# Selected configuration interaction with a rigorous bound on everything left out: 5 electrons in 5 orbitals of the pentadienyl radical with its C4–C5 bond stretched to 1.60 Å

The pentadienyl radical (C₅H₇, SMILES C=C[CH]C=C, with its heavy atoms numbered from the left), with its C4–C5 bond stretched from 1.35 to 1.60 Å. Bond lengths in Å: C5–H11 1.08. We keep 5 electrons in 5 localized ROHF/6-31G* orbitals of the doublet, and freeze the other 32. Filled in the mean field: 1 = σ(C5–H11), 2 = σ(C4–C5). Half filled: 3 = p(C5). Empty: 4 = σ*(C4–C5), 5 = σ*(C5–H11). The exchange integrals (pq|pq) listed below are rounded up, to keep the repulsion positive.

H = Σ h_pq E_pq + ½ Σ (pq|rs) (E_pq E_rs − δ_qr E_ps), where E_pq = a†_p↑ a_q↑ + a†_p↓ a_q↓. It is defined by these rounded integrals, in units of 10 millihartree, with h_pq = h_qp and (pq|rs) = (qp|rs) = (rs|pq). Any others are zero.
h11 = −258, h22 = −254, h33 = −203, h44 = −174, h55 = −167, h12 = −14, h14 = 4, h15 = −25, h24 = 25, h25 = −3, h45 = 4
(11|11) = 70, (11|22) = 38, (11|33) = 45, (11|44) = 40, (11|55) = 65, (22|22) = 68, (22|33) = 43, (22|44) = 62, (22|55) = 39, (33|33) = 48, (33|44) = 44, (33|55) = 44, (44|44) = 63, (44|55) = 41, (55|55) = 65
(12|12) = 2, (13|13) = 4, (14|14) = 3, (15|15) = 16, (23|23) = 4, (24|24) = 16, (25|25) = 2, (34|34) = 3, (35|35) = 3, (45|45) = 3
(11|12) = 1, (11|14) = 1, (11|15) = 1, (11|24) = −10, (11|25) = 3, (11|45) = −1, (22|12) = 2, (22|14) = −3, (22|15) = 9, (22|25) = −1, (33|12) = 1, (33|15) = 10, (33|24) = −9, (33|45) = 1, (44|12) = 1, (44|14) = −3, (44|15) = 10, (44|24) = 1, (44|25) = −1, (55|12) = 1, (55|14) = 1, (55|15) = −1, (55|24) = −10, (55|25) = 2
(12|14) = −1, (12|15) = 1, (12|24) = −1, (12|25) = 1, (12|45) = −1, (13|23) = 2, (13|34) = −1, (13|35) = 3, (14|15) = −1, (14|25) = −1, (14|45) = 2, (15|24) = −4, (15|25) = −1, (15|45) = 1, (23|34) = −2, (23|35) = 1, (24|45) = −1, (25|45) = −2, (34|35) = −1

Proved bounds are rounded outwards, and the gaps between them come from the printed numbers. Means, estimates and other approximate numbers below are rounded one at a time, so a list of them can miss its exact total in the last digit, and one that shows as zero may just be small.

Let E be the lowest energy of 5 electrons with total spin 1/2. Diagonalizing H among a few configurations gives an upper bound, and second-order perturbation theory estimates what the others add. The aim is to turn that estimate into a lower bound, without using any matrix element between two of the others. Write n1 = E_11, T12 = E_12 + E_21 and so on.

## A cheap bound that depends only on the occupations

Let δn = n − (2, 2, 1, 0, 0), and let X_pq be δn_p for p = q and T_pq for p < q. Let W = ½ Σ (pq|rs) X_pq X_rs, summed over p ≤ q and r ≤ s. Then H − W is a one-electron operator, which is h plus the mean field's Hartree potential, less its Hartree energy and the self-interaction ½ Σ (pr|rq) E_pq:
H − W = −817 − 44.5 δn1 − 45 δn2 − 10 δn3 + 30 δn4 + 40.5 δn5 − 9 T12 + 1.5 T14 + 2 T15 − 2 T24 + 4 T45
Completing the square on each T in W leaves a screened repulsion between the δn alone. Rounded, with its diagonal lowered until an exact Cholesky factorization shows that W − W′ is a sum of squares, it is
W′ = 27.5 δn1² + 28.5 δn2² + 18.5 δn3² + 26 δn4² + 26.5 δn5² + 43 δn1 δn2 + 38 δn1 δn3 + 45 δn1 δn4 + 53 δn1 δn5 + 39 δn2 δn3 + 53 δn2 δn4 + 43 δn2 δn5 + 40 δn3 δn4 + 39 δn3 δn5 + 46 δn4 δn5
Squaring a_p ± a_q and its adjoint shows that ±T_pq is at most n_p + n_q, at most 4 − n_p − n_q, and so at most 2. Bound each T in H − W by the first of these if the mean field puts fewer than two electrons in p and q, by the second if it puts more, and otherwise by 2. Then H ≥ M, where
M = −828 − 35.5 δn1 − 36 δn2 − 10 δn3 + 26 δn4 + 36.5 δn5 + W′

From here on, write the occupations in a row, and measure energies from that of the mean-field determinant 22100, which is −773. M is −55 there, so it is a poor bound by itself. But it is positive for most occupations, and only five of the 51 ways to occupy the orbitals with this spin have M ≤ 0:
22100: −55, 22010: −14.5, 22001: −2.5, 21200: −21, 12200: −21.5

## Completing the square on the coupling

Let P project on some chosen occupations, with all their spin couplings, and Q on the rest. Take an energy L below the M of all the rest, and let D = Q (M − L) Q and C = Q H P. Then
H − L = (D + C)† D⁻¹ (D + C) + Q (H − M) Q + [P (H − L) P − C† D⁻¹ C].
The first two terms are nonnegative, so E ≥ L whenever the small matrix in brackets is. That matrix is second-order perturbation theory, with M in its denominators in place of the true energies. In each round below, the matrix in brackets was checked to be positive in exact arithmetic, and the upper bound, which is the lowest eigenvalue of PHP rounded up, was checked too. We stop if the two bounds differ by less than 1 millihartree plus 12% of the upper bound's size. Start with P as the occupations just listed.

## Round 1

P has five states. The upper bound is 0.00, and the highest L that works is −8.02. The lowest eigenvector x of the matrix in brackets has its main weights of about 1.00 on 22100.
For the main occupations outside P, the table shows the length v of the part of Hx that has them, the mean energy H̄ of that part, and how much it lowers the energy of x in perturbation theory and in the bound. The table has up to ten of them, those for which its last column is largest.

| occupations | v | H̄ | M | v²/(H̄ − L) | v²/(M − L) |
| --- | --- | --- | --- | --- | --- |
| 21110 | 3.74 | 82.9 | 8.5 | 0.15 | 0.85 |
| 21101 | 1.41 | 103.0 | 29.5 | 0.02 | 0.05 |
| 20120 | 16.00 | 164.0 | 75 | 1.49 | 3.08 |
| 20102 | 2.00 | 254.0 | 138 | 0.02 | 0.03 |
| 12110 | 1.41 | 92.0 | 15 | 0.02 | 0.09 |
| 12101 | 4.24 | 84.0 | 18 | 0.20 | 0.69 |
| 11111 | 7.21 | 194.9 | 82.5 | 0.26 | 0.57 |
| 02120 | 3.00 | 228.0 | 102 | 0.04 | 0.08 |
| 02111 | 1.41 | 184.0 | 91 | 0.01 | 0.02 |
| 02102 | 16.00 | 180.0 | 93 | 1.36 | 2.53 |

Summed over everything outside P, with unrounded values, the energy of x is lowered by about 3.57 in perturbation theory and by 8.02 in the bound.
In the table, the difference is largest for 21110, 20120, 12101 and 02102, so move those into P.

## Round 2

P has eleven states. The upper bound is −3.33, and the highest L that works is −4.14. The lowest eigenvector x of the matrix in brackets has its main weights of about 0.98 on 22100.

| occupations | v | H̄ | M | v²/(H̄ − L) | v²/(M − L) |
| --- | --- | --- | --- | --- | --- |
| 21101 | 1.26 | 101.6 | 29.5 | 0.02 | 0.05 |
| 20102 | 1.45 | 254.0 | 138 | 0.01 | 0.01 |
| 12110 | 1.34 | 92.0 | 15 | 0.02 | 0.09 |
| 11120 | 1.41 | 167.1 | 75.5 | 0.01 | 0.02 |
| 11111 | 5.92 | 191.2 | 82.5 | 0.18 | 0.40 |
| 11102 | 2.43 | 188.0 | 102.5 | 0.03 | 0.06 |
| 10121 | 1.43 | 249.0 | 150 | 0.01 | 0.01 |
| 02120 | 2.52 | 228.0 | 102 | 0.03 | 0.06 |
| 02111 | 2.18 | 184.0 | 91 | 0.03 | 0.05 |
| 00122 | 2.93 | 344.0 | 227 | 0.02 | 0.04 |

Summed over everything outside P, with unrounded values, the energy of x is lowered by about 0.36 in perturbation theory and by 0.81 in the bound.
In the table, the difference is largest for 12110 and 11111, so move those into P.

## Round 3

P has 18 states. The upper bound is −3.53, and the highest L that works is −3.85. The lowest eigenvector x of the matrix in brackets has its main weights of about 0.98 on 22100.

Summed over everything outside P, with unrounded values, the energy of x is lowered by about 0.16 in perturbation theory and by 0.32 in the bound.
The two bounds are now close, so stop here.

## Result

So −776.85 ≤ E ≤ −776.53 is proved for this Hamiltonian. The window is 0.32 wide (about 3.2 millihartree), against the 3.53 by which the upper bound lies below the mean-field determinant. Diagonalizing in floating point gives E ≈ −776.69, which isn't part of the proof.

# The same method for 5 electrons in 5 orbitals of the pentadienyl radical with its C4–C5 bond stretched to 2.75 Å

The pentadienyl radical (C₅H₇, SMILES C=C[CH]C=C, with its heavy atoms numbered from the left), with its C4–C5 bond stretched from 1.35 to 2.75 Å. Bond lengths in Å: C5–H11 1.08. We keep 5 electrons in 5 localized ROHF/6-31G* orbitals of the doublet, and freeze the other 32. Filled in the mean field: 1 = σ(C5–H11), 2 = σ(C4–C5). Half filled: 3 = p(C5). Empty: 4 = σ*(C4–C5), 5 = σ*(C5–H11). The exchange integrals (pq|pq) listed below are rounded up, to keep the repulsion positive.

H = Σ h_pq E_pq + ½ Σ (pq|rs) (E_pq E_rs − δ_qr E_ps), where E_pq = a†_p↑ a_q↑ + a†_p↓ a_q↓. It is defined by these rounded integrals, in millihartree, with h_pq = h_qp and (pq|rs) = (qp|rs) = (rs|pq). Any others are zero.
h11 = −2505, h22 = −1737, h33 = −1997, h44 = −1630, h55 = −1552, h12 = −47, h14 = 17, h15 = −213, h24 = 371, h25 = −37, h45 = 26
(11|11) = 700, (11|22) = 317, (11|33) = 490, (11|44) = 343, (11|55) = 641, (22|22) = 427, (22|33) = 351, (22|44) = 437, (22|55) = 310, (33|33) = 567, (33|44) = 377, (33|55) = 468, (44|44) = 477, (44|55) = 335, (55|55) = 641
(12|12) = 20, (13|13) = 51, (14|14) = 24, (15|15) = 151, (23|23) = 21, (24|24) = 168, (25|25) = 17, (34|34) = 20, (35|35) = 28, (45|45) = 19
(11|12) = −18, (11|14) = 18, (11|15) = 18, (11|24) = −131, (11|25) = 37, (11|45) = 2, (22|12) = 24, (22|14) = −23, (22|15) = 54, (22|24) = 3, (22|25) = −11, (22|45) = −1, (33|12) = 13, (33|14) = −4, (33|15) = 106, (33|24) = −143, (33|25) = 1, (33|45) = 21, (44|12) = 21, (44|14) = −20, (44|15) = 70, (44|24) = 8, (44|25) = −12, (44|45) = 2, (55|12) = −20, (55|14) = 17, (55|15) = −14, (55|24) = −126, (55|25) = 34, (55|45) = 7
(12|14) = −20, (12|15) = 24, (12|24) = −10, (12|25) = 3, (12|45) = −9, (13|23) = 15, (13|34) = −11, (13|35) = 32, (14|15) = −12, (14|24) = 5, (14|25) = −6, (14|45) = 13, (15|24) = −40, (15|25) = −18, (15|45) = 13, (23|34) = −19, (23|35) = 8, (24|25) = −8, (24|45) = −15, (25|45) = −14, (34|35) = −5

Let E be the lowest energy of 5 electrons with total spin 1/2.

## A cheap bound that depends only on the occupations

Let δn = n − (2, 2, 1, 0, 0), and let X_pq be δn_p for p = q and T_pq for p < q. Let W = ½ Σ (pq|rs) X_pq X_rs, summed over p ≤ q and r ≤ s. Then H − W is a one-electron operator, which is h plus the mean field's Hartree potential, less its Hartree energy and the self-interaction ½ Σ (pr|rq) E_pq:
H − W = −6936 − 454 δn1 − 224.5 δn2 − 91.5 δn3 − 47 δn4 + 390 δn5 − 26 T12 + 8 T14 + 11 T15 − 7 T24 − 4 T25 + 57 T45
Completing the square on each T in W leaves a screened repulsion between the δn alone. Rounded, with its diagonal lowered until an exact Cholesky factorization shows that W − W′ is a sum of squares, it is
W′ = 213.5 δn1² + 191 δn2² + 194 δn3² + 211.5 δn4² + 192 δn5² + 372 δn1 δn2 + 340 δn1 δn3 + 377 δn1 δn4 + 388 δn1 δn5 + 335 δn2 δn3 + 392 δn2 δn4 + 366 δn2 δn5 + 347 δn3 δn4 + 333 δn3 δn5 + 373 δn4 δn5
Squaring a_p ± a_q and its adjoint shows that ±T_pq is at most n_p + n_q, at most 4 − n_p − n_q, and so at most 2. Bound each T in H − W by the first of these if the mean field puts fewer than two electrons in p and q, by the second if it puts more, and otherwise by 2. Then H ≥ M, where
M = −6996 − 428 δn1 − 198.5 δn2 − 91.5 δn3 − 104 δn4 + 333 δn5 + W′

From here on, write the occupations in a row, and measure energies from that of the mean-field determinant 22100, which is −6516. M is −480 there, so it is a poor bound by itself. But it is positive for most occupations, and only eleven of the 51 ways to occupy the orbitals with this spin have M ≤ 0:
22100: −480, 22010: −434, 22001: −2.5, 21200: −323, 21110: −375, 21020: −310, 20210: −216, 20120: −249, 12200: −76, 12110: −108, 12020: −23

## Completing the square on the coupling

In each round below, the matrix in brackets was checked to be positive in exact arithmetic, and the upper bound, which is the lowest eigenvalue of PHP rounded up, was checked too. Start with P as the occupations just listed.

## Round 1

P has 13 states. The upper bound is −66.6, and the highest L that works is −107.2. The lowest eigenvector x of the matrix in brackets has its main weights of about 0.81 on 22100, 0.08 on 21110 and 0.11 on 20120.

| occupations | v | H̄ | M | v²/(H̄ − L) | v²/(M − L) |
| --- | --- | --- | --- | --- | --- |
| 21101 | 28.1 | 732 | 68.5 | 0.9 | 4.5 |
| 20111 | 44.8 | 925 | 170.5 | 1.9 | 7.2 |
| 12101 | 40.0 | 801 | 298.5 | 1.8 | 3.9 |
| 11120 | 11.0 | 752 | 23 | 0.1 | 0.9 |
| 11111 | 48.8 | 1260 | 405.5 | 1.7 | 4.6 |
| 11102 | 23.4 | 1590 | 849 | 0.3 | 0.6 |
| 10121 | 18.5 | 1279 | 533.5 | 0.2 | 0.5 |
| 02102 | 136.3 | 1804 | 1112 | 9.7 | 15.2 |
| 01112 | 42.2 | 1870 | 1221 | 0.9 | 1.3 |
| 00122 | 51.0 | 2217 | 1351 | 1.1 | 1.8 |

Summed over everything outside P, with unrounded values, the energy of x is lowered by about 19.3 in perturbation theory and by 41.7 in the bound.
In the table, the difference is largest for 21101, 20111, 12101, 11111 and 02102, so move those into P.

## Round 2

P has 25 states. The upper bound is −82.7, and the highest L that works is −91.3. The lowest eigenvector x of the matrix in brackets has its main weights of about 0.81 on 22100, 0.06 on 21110 and 0.11 on 20120.

Summed over everything outside P, with unrounded values, the energy of x is lowered by about 4.5 in perturbation theory and by 9.8 in the bound.
The two bounds are now close, so stop here.

## Result

So −6607.3 ≤ E ≤ −6598.7 is proved for this Hamiltonian. The window is 8.6 millihartree wide, against the 82.7 by which the upper bound lies below the mean-field determinant. Diagonalizing in floating point gives E ≈ −6603.1, which isn't part of the proof.

# The same method for 5 electrons in 5 orbitals of the pentadienyl radical with its C4–C5 bond stretched to 3.35 Å

The pentadienyl radical (C₅H₇, SMILES C=C[CH]C=C, with its heavy atoms numbered from the left), with its C4–C5 bond stretched from 1.35 to 3.35 Å. Bond lengths in Å: C5–H11 1.08. We keep 5 electrons in 5 localized ROHF/6-31G* orbitals of the doublet, and freeze the other 32. Filled in the mean field: 1 = σ(C5–H11), 2 = σ(C4–C5). Half filled: 3 = p(C5). Empty: 4 = σ*(C4–C5), 5 = σ*(C5–H11). The exchange integrals (pq|pq) listed below are rounded up, to keep the repulsion positive.

H = Σ h_pq E_pq + ½ Σ (pq|rs) (E_pq E_rs − δ_qr E_ps), where E_pq = a†_p↑ a_q↑ + a†_p↓ a_q↓. It is defined by these rounded integrals, in millihartree, with h_pq = h_qp and (pq|rs) = (qp|rs) = (rs|pq). Any others are zero.
h11 = −2471, h22 = −1571, h33 = −1955, h44 = −1532, h55 = −1516, h12 = −20, h14 = 8, h15 = −205, h24 = 415, h25 = −43, h45 = 14
(11|11) = 697, (11|22) = 301, (11|33) = 492, (11|44) = 322, (11|55) = 638, (22|22) = 376, (22|33) = 327, (22|44) = 395, (22|55) = 293, (33|33) = 569, (33|44) = 350, (33|55) = 468, (44|44) = 436, (44|55) = 313, (55|55) = 639
(12|12) = 22, (13|13) = 52, (14|14) = 24, (15|15) = 149, (23|23) = 19, (24|24) = 181, (25|25) = 18, (34|34) = 19, (35|35) = 28, (45|45) = 19
(11|12) = −23, (11|14) = 19, (11|15) = 21, (11|24) = −145, (11|25) = 40, (11|45) = 6, (22|12) = 21, (22|14) = −19, (22|15) = 48, (22|24) = 2, (22|25) = −11, (33|12) = 12, (33|14) = −4, (33|15) = 106, (33|24) = −158, (33|25) = 2, (33|45) = 25, (44|12) = 20, (44|14) = −17, (44|15) = 64, (44|24) = 10, (44|25) = −13, (44|45) = 2, (55|12) = −25, (55|14) = 19, (55|15) = −14, (55|24) = −139, (55|25) = 38, (55|45) = 10
(12|14) = −22, (12|15) = 26, (12|24) = −10, (12|25) = 2, (12|45) = −8, (13|23) = 14, (13|34) = −10, (13|35) = 32, (14|15) = −13, (14|24) = 7, (14|25) = −6, (14|45) = 12, (15|24) = −41, (15|25) = −20, (15|45) = 15, (23|34) = −18, (23|35) = 7, (24|25) = −10, (24|45) = −19, (25|45) = −13, (34|35) = −4

Let E be the lowest energy of 5 electrons with total spin 1/2.

## A cheap bound that depends only on the occupations

Let δn = n − (2, 2, 1, 0, 0), and let X_pq be δn_p for p = q and T_pq for p < q. Let W = ½ Σ (pq|rs) X_pq X_rs, summed over p ≤ q and r ≤ s. Then H − W is a one-electron operator, which is h plus the mean field's Hartree potential, less its Hartree energy and the self-interaction ½ Σ (pr|rq) E_pq:
H − W = −6670 − 455 δn1 − 198 δn2 − 91.5 δn3 − 87.5 δn4 + 387.5 δn5 − 11.5 T12 + 5.5 T14 + 12.5 T15 − 8.5 T24 − 3.5 T25 + 58.5 T45
Completing the square on each T in W leaves a screened repulsion between the δn alone. Rounded, with its diagonal lowered until an exact Cholesky factorization shows that W − W′ is a sum of squares, it is
W′ = 176 δn1² + 169.5 δn2² + 189.5 δn3² + 192 δn4² + 172 δn5² + 334 δn1 δn2 + 317 δn1 δn3 + 340 δn1 δn4 + 329 δn1 δn5 + 311 δn2 δn3 + 355 δn2 δn4 + 332 δn2 δn5 + 325 δn3 δn4 + 319 δn3 δn5 + 343 δn4 δn5
Squaring a_p ± a_q and its adjoint shows that ±T_pq is at most n_p + n_q, at most 4 − n_p − n_q, and so at most 2. Bound each T in H − W by the first of these if the mean field puts fewer than two electrons in p and q, by the second if it puts more, and otherwise by 2. Then H ≥ M, where
M = −6730 − 443.5 δn1 − 186.5 δn2 − 91.5 δn3 − 146 δn4 + 329 δn5 + W′

From here on, write the occupations in a row, and measure energies from that of the mean-field determinant 22100, which is −6239. M is −491 there, so it is a poor bound by itself. But it is positive for most occupations, and only 13 of the 51 ways to occupy the orbitals with this spin have M ≤ 0:
22100: −491, 22010: −489, 22001: −28, 21200: −348, 21110: −444, 21020: −427, 20210: −303, 20120: −384, 12200: −90.5, 12110: −165.5, 12020: −127.5, 11210: −35.5, 11120: −95.5

## Completing the square on the coupling

In each round below, the matrix in brackets was checked to be positive in exact arithmetic, and the upper bound, which is the lowest eigenvalue of PHP rounded up, was checked too. Start with P as the occupations just listed.

## Round 1

P has 17 states. The upper bound is −103.5, and the highest L that works is −151.3. The lowest eigenvector x of the matrix in brackets has its main weights of about 0.62 on 22100, 0.18 on 21110 and 0.20 on 20120.

| occupations | v | H̄ | M | v²/(H̄ − L) | v²/(M − L) |
| --- | --- | --- | --- | --- | --- |
| 21101 | 38.8 | 688 | 34 | 1.8 | 8.1 |
| 20111 | 58.0 | 798 | 76 | 3.5 | 14.8 |
| 12101 | 36.3 | 803 | 300.5 | 1.4 | 2.9 |
| 11111 | 41.4 | 1031 | 352.5 | 1.4 | 3.4 |
| 11102 | 24.0 | 1545 | 842.5 | 0.3 | 0.6 |
| 10121 | 25.3 | 1126 | 417.5 | 0.5 | 1.1 |
| 02111 | 16.3 | 1404 | 652 | 0.2 | 0.3 |
| 02102 | 118.1 | 1804 | 1130 | 7.1 | 10.9 |
| 01112 | 63.8 | 1783 | 1187 | 2.1 | 3.0 |
| 00122 | 67.2 | 2066 | 1257 | 2.0 | 3.2 |

Summed over everything outside P, with unrounded values, the energy of x is lowered by about 20.8 in perturbation theory and by 49.1 in the bound.
In the table, the difference is largest for 21101, 20111 and 02102, so move those into P.

## Round 2

P has 22 states. The upper bound is −116.4, and the highest L that works is −132.3. The lowest eigenvector x of the matrix in brackets has its main weights of about 0.67 on 22100, 0.13 on 21110 and 0.18 on 20120.

| occupations | v | H̄ | M | v²/(H̄ − L) | v²/(M − L) |
| --- | --- | --- | --- | --- | --- |
| 12101 | 38.3 | 802 | 300.5 | 1.6 | 3.4 |
| 11111 | 38.3 | 1056 | 352.5 | 1.2 | 3.0 |
| 11102 | 28.6 | 1542 | 842.5 | 0.5 | 0.8 |
| 10121 | 22.8 | 1122 | 417.5 | 0.4 | 0.9 |
| 10112 | 17.1 | 1664 | 889.5 | 0.2 | 0.3 |
| 02120 | 9.4 | 1424 | 216 | 0.1 | 0.3 |
| 02111 | 19.7 | 1405 | 652 | 0.3 | 0.5 |
| 01121 | 14.4 | 1546 | 727 | 0.1 | 0.2 |
| 01112 | 56.5 | 1781 | 1187 | 1.7 | 2.4 |
| 00122 | 76.4 | 2066 | 1257 | 2.7 | 4.2 |

Summed over everything outside P, with unrounded values, the energy of x is lowered by about 8.7 in perturbation theory and by 16.3 in the bound.
In the table, the difference is largest for 12101, 11111, 10121, 01112 and 00122, so move those into P.

## Round 3

P has 34 states. The upper bound is −124.4, and the highest L that works is −127.0. The lowest eigenvector x of the matrix in brackets has its main weights of about 0.67 on 22100, 0.13 on 21110 and 0.18 on 20120.

Summed over everything outside P, with unrounded values, the energy of x is lowered by about 1.2 in perturbation theory and by 2.5 in the bound.
The two bounds are now close, so stop here.

## Result

So −6366.0 ≤ E ≤ −6363.4 is proved for this Hamiltonian. The window is 2.6 millihartree wide, against the 124.4 by which the upper bound lies below the mean-field determinant. Diagonalizing in floating point gives E ≈ −6364.8, which isn't part of the proof.